A sum of squares for the Majorana–Hubbard model on an open chain of eight sites

The γᵢ are Hermitian, with γᵢγⱼ + γⱼγᵢ = 2δᵢⱼ, and act on 16 states, of both fermion parities. A string is a Hermitian product such as iγ₁γ₂, and squares to 1. Enclose the lowest eigenvalue E₀ of
  (a) H = iγ₁γ₂ + iγ₂γ₃ + iγ₃γ₄ − iγ₄γ₅ + iγ₅γ₆ + iγ₆γ₇ + iγ₇γ₈ − γ₅γ₆γ₇γ₈
  (b) H = 2iγ₁γ₂ + 2iγ₂γ₃ + 2iγ₃γ₄ + 2iγ₄γ₅ + 2iγ₅γ₆ + 2iγ₆γ₇ + 2iγ₇γ₈ − γ₅γ₆γ₇γ₈
  (c) H = −iγ₁γ₂ − iγ₂γ₃ − iγ₃γ₄ + 3iγ₄γ₅ − iγ₅γ₆ − iγ₆γ₇ − iγ₇γ₈ − 2γ₅γ₆γ₇γ₈

Bounds are rounded outwards (lower ones down, upper ones up). Unless stated otherwise, percentages come from the rounded numbers as printed.

(a) Giving each term its own lowest eigenvalue, E₀ ≥ −8. The aim is to write the energy as a constant plus squares A†A, whose means cannot be negative. Take
  A₁ = 3 + 3iγ₅γ₆ + 3iγ₆γ₇ + 3iγ₇γ₈ − γ₄γ₆
    A₁†A₁ = 37 + 18iγ₅γ₆ + 18iγ₆γ₇ + 18iγ₇γ₈ − 18γ₅γ₆γ₇γ₈ − 6iγ₄γ₅ + 6iγ₄γ₇
  A₂ = 3 + 2iγ₁γ₂ + 2iγ₂γ₃ − γ₂γ₄
    A₂†A₂ = 18 + 12iγ₁γ₂ + 12iγ₂γ₃ − 4iγ₁γ₄ + 4iγ₃γ₄
  A₃ = γ₁ + 2γ₃ + 2γ₅ + γ₇ + 3iγ₄
    A₃†A₃ = 19 + 6iγ₁γ₄ + 12iγ₃γ₄ − 12iγ₄γ₅ − 6iγ₄γ₇
Let W = 2A₁†A₁ + 3A₂†A₂ + 2A₃†A₃, and compare it with the energy term by term:
operator | coefficient in W | in 36H
iγ₁γ₂ | 3·12 = 36 | 36
iγ₂γ₃ | 3·12 = 36 | 36
iγ₃γ₄ | 3·4 + 2·12 = 36 | 36
iγ₄γ₅ | 2·(−6) + 2·(−12) = −36 | −36
iγ₅γ₆ | 2·18 = 36 | 36
iγ₆γ₇ | 2·18 = 36 | 36
iγ₇γ₈ | 2·18 = 36 | 36
γ₅γ₆γ₇γ₈ | 2·(−18) = −36 | −36
iγ₄γ₇ | 2·6 + 2·(−6) = 0 | 0
iγ₁γ₄ | 3·(−4) + 2·6 = 0 | 0
1 | 2·37 + 3·18 + 2·19 = 166 | 0
So 36H = W − 166. As ⟨W⟩ ≥ 0, E₀ ≥ −83/18 ≥ −4.6112.

For an upper bound, start from the state with iγ₁γ₂ = iγ₃γ₄ = iγ₅γ₆ = −1, iγ₇γ₈ = 1. With c = cos θ and s = sin θ, U = exp(iθG/2) has U†PU = cP + i·sPG if P anticommutes with G. Apply U in turn for
  G = iγ₅γ₇, c₁ = 3/5, s₁ = −4/5
  G = iγ₂γ₄, c₂ = 15/17, s₂ = 8/17
  G = γ₄γ₆γ₇γ₈, c₃ = 12/13, s₃ = 5/13
Only products of the fixed strings have nonzero means in the starting state, so ⟨iγ₁γ₂⟩ = −c₂ = −15/17, ⟨iγ₂γ₃⟩ = −s₂ = −8/17, ⟨iγ₃γ₄⟩ = −c₂c₃ = −180/221, ⟨iγ₄γ₅⟩ = s₃ = 5/13, ⟨iγ₅γ₆⟩ = −c₁c₃ = −36/65, ⟨iγ₆γ₇⟩ = s₁ = −4/5, ⟨iγ₇γ₈⟩ = c₁ = 3/5, ⟨γ₅γ₆γ₇γ₈⟩ = c₃ = 12/13. This gives ⟨H⟩ = −15/17 − 8/17 − 180/221 − 5/13 − 36/65 − 4/5 + 3/5 − 12/13 = −4673/1105 ≤ −4.2289.

Hence −4.6112 ≤ E₀ ≤ −4.2289, a gap of 9.0% of the trial energy's depth below the spectrum's mean (at 0). Numerically (uncertified) E₀ ≈ −4.5532, so the upper bound has 85% of the slack. Of the unrounded lower bound's slack in the ground state, in shares rounded to add up, the squares in turn hold 49%, 21%, 30%.

(b) Term by term, E₀ ≥ −15. Take
  A₁ = 2 + iγ₄γ₅ + 4iγ₅γ₆ − 2γ₅γ₆γ₇γ₈ − 2γ₅γ₇
    A₁†A₁ = 29 + 4iγ₄γ₅ + 16iγ₅γ₆ − 8γ₅γ₆γ₇γ₈ − 4iγ₄γ₇ + 16iγ₇γ₈ + 16iγ₆γ₇
  A₂ = 4 + 3iγ₁γ₂ + 3iγ₂γ₃ − γ₂γ₄
    A₂†A₂ = 35 + 24iγ₁γ₂ + 24iγ₂γ₃ − 6iγ₁γ₄ + 6iγ₃γ₄
  A₃ = 2γ₁ + 6γ₃ − 6γ₅ − 2γ₇ + 9iγ₄
    A₃†A₃ = 161 + 36iγ₁γ₄ + 108iγ₃γ₄ + 108iγ₄γ₅ + 36iγ₄γ₇
Let W = 9A₁†A₁ + 6A₂†A₂ + A₃†A₃:
operator | in W | in 72H
iγ₁γ₂ | 6·24 = 144 | 144
iγ₂γ₃ | 6·24 = 144 | 144
iγ₃γ₄ | 6·6 + 108 = 144 | 144
iγ₄γ₅ | 9·4 + 108 = 144 | 144
iγ₅γ₆ | 9·16 = 144 | 144
iγ₆γ₇ | 9·16 = 144 | 144
iγ₇γ₈ | 9·16 = 144 | 144
γ₅γ₆γ₇γ₈ | 9·(−8) = −72 | −72
iγ₄γ₇ | 9·(−4) + 36 = 0 | 0
iγ₁γ₄ | 6·(−6) + 36 = 0 | 0
1 | 9·29 + 6·35 + 161 = 632 | 0
So 72H = W − 632. Thus E₀ ≥ −79/9 ≥ −8.7778.

For an upper bound, start from the state with iγ₁γ₂ = iγ₃γ₄ = iγ₅γ₆ = iγ₇γ₈ = −1. Apply U in turn for
  G = iγ₃γ₅, c₁ = 4/5, s₁ = −3/5
  G = iγ₆γ₈, c₂ = 15/17, s₂ = 8/17
  G = iγ₁γ₃, c₃ = 15/17, s₃ = −8/17
Then ⟨iγ₁γ₂⟩ = −c₃ = −15/17, ⟨iγ₂γ₃⟩ = s₃ = −8/17, ⟨iγ₃γ₄⟩ = −c₁c₃ = −12/17, ⟨iγ₄γ₅⟩ = s₁ = −3/5, ⟨iγ₅γ₆⟩ = −c₁c₂ = −12/17, ⟨iγ₆γ₇⟩ = −s₂ = −8/17, ⟨iγ₇γ₈⟩ = −c₂ = −15/17, ⟨γ₅γ₆γ₇γ₈⟩ = −c₁ = −4/5. This gives ⟨H⟩ = 2·(−15/17) + 2·(−8/17) + 2·(−12/17) + 2·(−3/5) + 2·(−12/17) + 2·(−8/17) + 2·(−15/17) + 4/5 = −734/85 ≤ −8.6352.

Hence −8.7778 ≤ E₀ ≤ −8.6352, a gap of 1.7% of the trial energy's depth below the spectrum's mean (at 0). Numerically E₀ ≈ −8.7453, so the upper bound has 77% of the slack. The squares hold 67%, 10%, 23%.

(c) Term by term, E₀ ≥ −11. Take
  A₁ = 5 − 4iγ₃γ₄ + 4iγ₄γ₅ + 2γ₂γ₄
    A₁†A₁ = 61 − 40iγ₃γ₄ + 40iγ₄γ₅ − 16iγ₂γ₃ − 16iγ₂γ₅
  A₂ = 6 − 5iγ₁γ₂ − 3iγ₂γ₃
    A₂² = 70 − 60iγ₁γ₂ − 36iγ₂γ₃
  A₃ = 3 − 4iγ₅γ₆ − 4iγ₇γ₈ − 2γ₅γ₆γ₇γ₈ − 3γ₅γ₇ + 3γ₆γ₈
    A₃†A₃ = 63 − 40iγ₅γ₆ − 40iγ₇γ₈ − 62γ₅γ₆γ₇γ₈ − 48iγ₆γ₇ − 48iγ₅γ₈
  A₄ = 6γ₅ − iγ₂ − 5iγ₄ + 3iγ₈ − γ₆γ₇γ₈
    A₄†A₄ = 72 + 12iγ₂γ₅ + 60iγ₄γ₅ + 36iγ₅γ₈ − 12γ₅γ₆γ₇γ₈ + 6iγ₆γ₇
Let W = 3A₁†A₁ + 2A₂² + 3A₃†A₃ + 4A₄†A₄:
operator | in W | in 120H
iγ₁γ₂ | 2·(−60) = −120 | −120
iγ₂γ₃ | 3·(−16) + 2·(−36) = −120 | −120
iγ₃γ₄ | 3·(−40) = −120 | −120
iγ₄γ₅ | 3·40 + 4·60 = 360 | 360
iγ₅γ₆ | 3·(−40) = −120 | −120
iγ₆γ₇ | 3·(−48) + 4·6 = −120 | −120
iγ₇γ₈ | 3·(−40) = −120 | −120
γ₅γ₆γ₇γ₈ | 3·(−62) + 4·(−12) = −234 | −240
iγ₂γ₅ | 3·(−16) + 4·12 = 0 | 0
iγ₅γ₈ | 3·(−48) + 4·36 = 0 | 0
1 | 3·61 + 2·70 + 3·63 + 4·72 = 800 | 0
So 120H = W − 800 − 6γ₅γ₆γ₇γ₈. As ⟨W⟩ ≥ 0 and no string's mean exceeds 1 in size, E₀ ≥ (−800 − 6)/120 = −403/60 ≥ −6.7167.

For an upper bound, start from the uniform mixture with iγ₁γ₂ = iγ₇γ₈ = 1, iγ₄γ₅ = −1. Apply U in turn for
  G = iγ₆γ₈, c₁ = 21/29, s₁ = 20/29
  G = iγ₁γ₃, c₂ = 21/29, s₂ = −20/29
  G = γ₄γ₆γ₇γ₈, c₃ = 12/13, s₃ = 5/13
  G = iγ₃γ₅, c₄ = 40/41, s₄ = −9/41
Then ⟨iγ₁γ₂⟩ = c₂ = 21/29, ⟨iγ₂γ₃⟩ = −s₂c₄ = 800/1189, ⟨iγ₃γ₄⟩ = −c₃s₄ = 108/533, ⟨iγ₄γ₅⟩ = −c₃c₄ = −480/533, ⟨iγ₅γ₆⟩ = −c₁s₃c₄ = −4200/15457, ⟨iγ₆γ₇⟩ = s₁ = 20/29, ⟨iγ₇γ₈⟩ = c₁ = 21/29, ⟨γ₅γ₆γ₇γ₈⟩ = s₃c₄ = 200/533. This gives ⟨H⟩ = −21/29 − 800/1189 − 108/533 + 3·(−480/533) + 4200/15457 − 20/29 − 21/29 − 2·(200/533) ≤ −6.1938.

Hence −6.7167 ≤ E₀ ≤ −6.1938, a gap of 8.4% of the trial energy's depth below the spectrum's mean (at 0). Numerically E₀ ≈ −6.6377, so the upper bound has 85% of the slack. The squares hold 18%, 9%, 29%, 19%, and the leftover terms 25%.